Anisotropic Rabi model with a Stark term: lowest level of a sector

A doublet (σz = ±1, σ₊ = σ₋† = |↑⟩⟨↓|) couples to an untruncated oscillator a. In units of a's quantum,
H = a†a + 1.5σz − 0.1σz a†a + 0.4(aσ₊ + a†σ₋) + 0.8(a†σ₊ + aσ₋).
Enclose the lowest energy E among the states that H connects to |0,↓⟩ (no quanta).

Bounds are rounded outwards (lower ones down, upper ones up). Gaps, misses and percentage errors come from the printed numbers.

aσ₊ annihilates |0,↓⟩, and a†σ₊ and a†σ₋ alternately generate |0,↓⟩, |1,↑⟩, |2,↓⟩, |3,↑⟩, |4,↓⟩, …. In this chain d(n) = ⟨n|H|n⟩ and β(n) = ⟨n−1|H|n⟩², counting sites from 0.
|2j,↓⟩: d(2j) = 2j − 1.5 + 0.1(2j) = 2.2j − 1.5, β(2j) = 0.16(2j).
|2j+1,↑⟩: d(2j+1) = (2j+1) + 1.5 − 0.1(2j+1) = 1.8j + 2.4, β(2j+1) = 0.64(2j+1).
Thus d = −1.5, 2.4, 0.7, 4.2, 2.9, 6, 5.1, 7.8, … and β = 0, 0.64, 0.32, 1.92, 0.64, 3.2, 0.96, 4.48, ….

For any weight q > 0, a link can lower the energy by at most qψ(n)² + (β/q)ψ(n−1)², by a completed square. So H ≥ diag R, with R(n) = d(n) − q(n) − β(n+1)/q(n+1) and q(0) = 0. The weights q(2j) = 0.8(2j) and q(2j+1) = 0.8(2j+1) give
R(2j) = 2.2j − 1.5 − 0.8(2j) − 0.8 = 0.6j − 2.3,
R(2j+1) = 1.8j + 2.4 − 0.8(2j+1) − 0.2 = 0.2j + 1.4.
So R = −2.3, 1.4, −1.7, 1.6, −1.1, … and E ≥ R(0) = −2.3.

Now keep sites 0 to 3 exact. For the tail, q(2j) = 0.64(2j) and q(2j+1) = 0.64(2j+1) give
R(2j) = 2.2j − 1.5 − 0.64(2j) − 1 = 0.92j − 2.5,
R(2j+1) = 1.8j + 2.4 − 0.64(2j+1) − 0.25 = 0.52j + 1.51.
Beyond site 3, R(n) ≥ R(4) = −0.66 ≥ x = −1.664, so there the pivots of H − x, eliminated inwards by p(n) = d(n) − x − β(n+1)/p(n+1), are at least q(n). From q(4) = 2.56, rounding down:
p(3): 5.864 − 0.64/2.56 → 5.614
p(2): 2.364 − 1.92/5.614 → 2.0219
p(1): 4.064 − 0.32/2.0219 → 3.9057
p(0): 0.164 − 0.64/3.9057 → 0.0001
All are positive, so E ≥ −1.664. The state ψ = (200, −41, 11, −3) has Σψ² = 41811 and Σdψ² = −60000 + 4034.4 + 84.7 + 37.8 = −55843.1, and the links subtract 2(8200√0.64 + 451√0.32 + 33√1.92) ≥ 13721.7, so ⟨H⟩ ≤ (−55843.1 − 13721.7)/41811 ≤ −1.6637.

The coupling lowers the level by S = d(0) − E ≈ 0.164. Each row is a separate certificate, whose pivots keep more digits than the worked ones.
last site kept | lower (pivots) | upper (chain cut there) | gap/S | time
1 | −1.6677 | −1.6577 | 0.061 | 3 ms
2 | −1.6670 | −1.6629 | 0.025 | 4 ms
3 | −1.663868 | −1.663821 | 2.9e-4 | 3 ms
4 | −1.6638542 | −1.6638468 | 4.5e-5 | 3 ms
5 | −1.663849541 | −1.663849443 | 6.0e-7 | 3 ms

The bound −2.3 misses by 388% of S, of which 24% is ⟨R⟩ − R(0) and 76% the dropped squares. Uncertified, ⟨a†a⟩ ≈ 0.0470 and ⟨σz⟩ ≈ −0.919.

Second-order perturbation theory about site 0 gives −1.5 − 0.64/3.9 ≈ −1.66410, which is too low by 0.15% of S. Fourth order adds (0.64/3.9²)(0.64/3.9 − 0.32/2.2) ≈ 0.00078, and the sum, −1.66332, is too high by 0.32% of S. Without the odd links (rotating-wave approximation) the lowest level is the unpaired |0,↓⟩, at −1.5, which is too high by 100% of S.

With the couplings scaled by λ, new round weights, and the miss and S taken from each row's upper bound:
λ | bound from the least R | E | its miss/S
0.25 | −1.5500 | [−1.5103, −1.5102] | 390%
0.5 | −1.7000 | [−1.5410, −1.5409] | 389%
1.5 | −3.100 | [−1.872, −1.871] | 331%
2 | −4.700 | [−2.185, −2.184] | 368%
3 | −7.90 | [−3.48, −3.47] | 225%